Lower bounds from spin-reflection positivity for a C₁₁H₁₁ radical with one hexagon in the Hubbard model

The molecule is C₁₁H₁₁, with the SMILES [CH2]C1=C(C=C)C(=C)C=CC1=C. Its 11 carbons, numbered in that order, have one π orbital each, and the 11 bonds are 1–2–3–4–5, 6–7, 8–9–10–11, 2–10, 3–6 and 6–8. The Hamiltonian is H = −t Σ hᵢⱼ + U Σ nᵢ↑nᵢ↓, where hᵢⱼ = Σσ (c†ᵢσ cⱼσ + h.c.) hops along a bond. Here t = 1 and U = 4, so energies are in units of t.

E(M) is the lowest energy of this finite lattice model with 11 π electrons and Sᶻ = M, that is, with total spin at least M. We certify these energies and the spin gap.

Bounds are rounded outwards (lower ones down, upper ones up), unless marked ≈. Differences and percentages come from the printed numbers.

Atoms 1, 3, 5, 7, 8 and 10 form one sublattice, against five in the other, and we start from half the difference, M = 1/2. Exchange particles and holes for the down spins, with a sign on one sublattice. A state becomes a 462×462 matrix W, indexed by the occupations a of six up electrons and b of six down holes. H acts as L(W) = TW + WT + D∘W, where T is the spinless hopping, ∘ multiplies entries, and D(a, b) = 24 − 4a·b. The cross term is minus a Gram matrix.

Replacing a Hermitian W by |W| can't raise that term and changes no other, so some lowest state has W₀ ⪰ 0 (Lieb). If W ≻ 0 and L(W) ⪰ eW, then E(1/2) tr(W₀W) = tr(W₀L(W)) ≥ e tr(W₀W). This matrix form of Barta's bound needs only 462×462 factorizations for 213,444 amplitudes. The Hückel levels are ±2.3374, ±1.5931, ±1.4142, ±0.9074, ±0.4185 and 0. W = 1 has L(W) = 2T, so the lowest six give e ≈ 2×(−6.6706) = −13.3412. The best determinant found gives −5.06690 and a converged Lanczos vector −6.14114. Errors below are measured from the latter, as shares of the correlation energy between the two, 1.07424.

The matrix exp(−βT) is a projected spin-density-wave state, and multiplying its entries by exp(−gD), a Gutzwiller factor, keeps it positive. With tr W² = 1 and δ = 10⁻⁷ added to the diagonal, the largest e and the Rayleigh quotient bracket E(1/2) (a dash is below −100):

β | g = 0 | g = 0.05 | g = 0.1 | g = 0.2 | g = 0.3
0.3 | [−8.0, −4.6] | [−8.7, −4.2] | [−9.3, −3.7] | [−10.4, −2.7] | [−11.2, −1.9]
0.5 | [−20, −5.31] | [−7.3, −5.27] | [−7.8, −4.9] | [−9.1, −4.0] | [−10.2, −2.9]
0.7 | [−58, −5.18] | [−16.0, −5.56] | [−6.95, −5.57] | [−8.2, −4.8] | [−9.4, −3.7]
1.5 | [–, −3.8] | [−50, −4.9] | [−19, −5.64] | [−8.3, −5.87] | [−8.4, −5.0]
3 | [–, −2.9] | [−69, −4.2] | [−31, −5.17] | [−15.7, −5.80] | [−12.5, −5.26]
10 | [–, −2.6] | [–, −3.9] | [−91, −4.9] | [−90, −5.64] | [−81, −5.20]

The best lower bound here, at β = 0.7 and g = 0.1, errs by 75%, and the best upper bound, at β = 1.5 and g = 0.2, by 25%. Lanczos vectors grown from W = 1 needn't be positive, so δ is tuned for their lower bounds.

steps | least eigenvalue of W | δ | E(1/2) ≥ | error | E(1/2) ≤ | error
4 | −0.02 | 0.1 | −8.81 | 248% | −5.194 | 88%
8 | −0.006 | 0.03 | −7.93 | 167% | −5.968 | 16%
12 | −0.003 | 0.03 | −9.28 | 292% | −6.101 | 3.7%
16 | −0.003 | 0.03 | −9.70 | 331% | −6.129 | 1.1%
24 | −10⁻⁴ | 0.003 | −7.52 | 128% | −6.14059 | 0.051%
32 | 3×10⁻⁵ | 10⁻⁴ | −6.33 | 18% | −6.14113 | 0.00093%

After 112 Lanczos steps, W's eigenvalues begin 0.689, 0.318, 0.253, 0.247 and 0.201. With δ = 10⁻⁹ it proves −6.14115 ≤ E(1/2) ≤ −6.14114, in 3.5 s. Other sectors go the same way.

M | size of W | free electrons | E(M) ≥ | E(M) ≤ | E(M) − E(M − 1)
1/2 | 462 | −13.3412 | −6.1412 | −6.1411 | –
3/2 | 330 | −12.5042 | −5.7918 | −5.7917 | [0.3493, 0.3495]
5/2 | 165 | −10.6894 | −4.9591 | −4.9590 | [0.8326, 0.8328]
7/2 | 55 | −7.8610 | −3.7402 | −3.7400 | [1.2188, 1.2191]
9/2 | 11 | −4.6748 | −2.1190 | −2.1189 | [1.6210, 1.6213]
11/2 | 1 | 0.0000 | 0.0000 | 0.0000 | [2.1189, 2.1190]

So the ground state is a doublet, and the lowest state of higher spin is 0.3493 to 0.3495 above it, against 0.8370 for free electrons.